Energy bounds for the spin-½ Ising–Heisenberg chain with bonds from the substitution A → ABAB, B → AA

An infinite chain has spins Sₙ of length ½ (ħ = 1). A bond of type A adds 0.5 SᶻₙSᶻₙ₊₁ to H, and one of type B adds Sₙ·Sₙ₊₁. The letters are those of the infinite word that A → ABAB, B → AA generates. Bound the ground-state energy per site, e.

Bounds are rounded outwards (lower ones down, upper ones up). Gaps come from the printed bounds.

The word begins ABABAAABABAAABABABABABAB. The letter counts transform by [[2, 2], [2, 0]], with leading eigenvalue 1 + √5, so A and B have frequencies (−1 + √5)/2 and (3 − √5)/2. Counting longer words in the substituted ones gives theirs likewise. Share each term equally among the windows of three spins that hold it. H is the sum of the windows' operators, so e is at least the mean of their lowest levels.

bonds | frequency | operator | lowest level
AA | −2 + √5 | 0.25 Sᶻ₁Sᶻ₂ + 0.25 Sᶻ₂Sᶻ₃ | −0.125
AB | (3 − √5)/2 | 0.25 Sᶻ₁Sᶻ₂ + 0.5 S₂·S₃ | −(2 + √17)/16 ≈ −0.3827
BA | (3 − √5)/2 | 0.5 S₁·S₂ + 0.25 Sᶻ₂Sᶻ₃ | −(2 + √17)/16 ≈ −0.3827

So e ≥ −0.3219.

On four spins equal shares give −0.3205. Shares may depend on the word, if they still add up along the chain. These optimized and rounded ones do better:

bonds | frequency | operator | lowest level
AAA | (−2 + √5)/2 | 0.5 Sᶻ₂Sᶻ₃ | −0.125
AAB | (−2 + √5)/2 | 0.5 Sᶻ₂Sᶻ₃ + 0.5 S₃·S₄ | −(1 + √5)/8 ≈ −0.4045
ABA | (3 − √5)/2 | 0 | 0
BAA | (−2 + √5)/2 | 0.5 S₁·S₂ + 0.5 Sᶻ₂Sᶻ₃ | −(1 + √5)/8 ≈ −0.4045
BAB | (5 − 2√5)/2 | 0.5 S₁·S₂ + 0.5 Sᶻ₂Sᶻ₃ + 0.5 S₃·S₄ | −(2 + √17)/8 ≈ −0.7654

So e ≥ −0.3123.

On five spins equal shares give −0.31611. These optimized and rounded ones do better:

bonds | frequency | operator | lowest level
AAAB | (−2 + √5)/2 | 0.2 Sᶻ₂Sᶻ₃ + 0.2 Sᶻ₃Sᶻ₄ + 0.2 S₄·S₅ | −(2 + √5)/20 ≈ −0.2118
AABA | (−2 + √5)/2 | 0.1 Sᶻ₁Sᶻ₂ + 0.2 Sᶻ₂Sᶻ₃ + 0.3 S₃·S₄ + 0.1 Sᶻ₄Sᶻ₅ | −(4 + 3√5)/40 ≈ −0.2677
ABAA | (−2 + √5)/2 | 0.1 Sᶻ₁Sᶻ₂ + 0.3 S₂·S₃ + 0.2 Sᶻ₃Sᶻ₄ + 0.1 Sᶻ₄Sᶻ₅ | −(4 + 3√5)/40 ≈ −0.2677
ABAB | (5 − 2√5)/2 | 0.1 Sᶻ₁Sᶻ₂ + 0.4 S₂·S₃ + 0.1 Sᶻ₃Sᶻ₄ + 0.1 S₄·S₅ | −0.3779
BAAA | (−2 + √5)/2 | 0.2 S₁·S₂ + 0.2 Sᶻ₂Sᶻ₃ + 0.1 Sᶻ₃Sᶻ₄ | −(3 + 2√5)/40 ≈ −0.1868
BABA | (5 − 2√5)/2 | 0.1 S₁·S₂ + 0.2 Sᶻ₂Sᶻ₃ + 0.4 S₃·S₄ + 0.1 Sᶻ₄Sᶻ₅ | −0.3818

So e ≥ −0.3108.

From above, cut the chain into blocks in symmetrized ground states, so that cut bonds average to zero. For example, open blocks have ground energies −0.125 for A, −0.750 for B, −0.375 for AAA, −0.890 for AAB, −0.809 for ABA and −1.508 for BAB. Optimized cuts give e ≤ −0.30119 for blocks of up to 2 spins, −0.3040 for 4, −0.3054 for 6, −0.3057 for 8, −0.3061 for 10, −0.3066 for 12 and −0.3066 for 14. With up to six, the main blocks are BAAAB (71% of the spins), BABAB (22%) and B (7%). After 6 substitutions A and B become blocks of 1344 and 832 spins that tile the chain with the frequencies of A and B. On them, matrix-product states of bond dimension 16 have energies of at most −412.47 and −256.51, so the mean energy over the mean length gives e ≤ −0.30728.

In the optimized lower bounds below, each window may pass to the next any operator on their common spins, which can beat the shares printed above. A gap is the distance to −0.30728, as a fraction of |e| ≈ 0.30728.

spins | words | equal shares | gap | optimized | gap | time
3 | 3 | −0.3219 | 4.8% | −0.3219 | 4.8% | 0.1 s
4 | 5 | −0.3205 | 4.3% | −0.3123 | 1.6% | 0.3 s
5 | 6 | −0.31611 | 2.9% | −0.3106 | 1.1% | 0.5 s
6 | 7 | −0.3147 | 2.4% | −0.30803 | 0.24% | 1 s
7 | 8 | −0.3134 | 2.0% | −0.30788 | 0.20% | 9 s

Hence −0.30788 ≤ e ≤ −0.30728. The lower bound comes from the optimized windows of seven spins in this table, by a separate certificate that is not printed.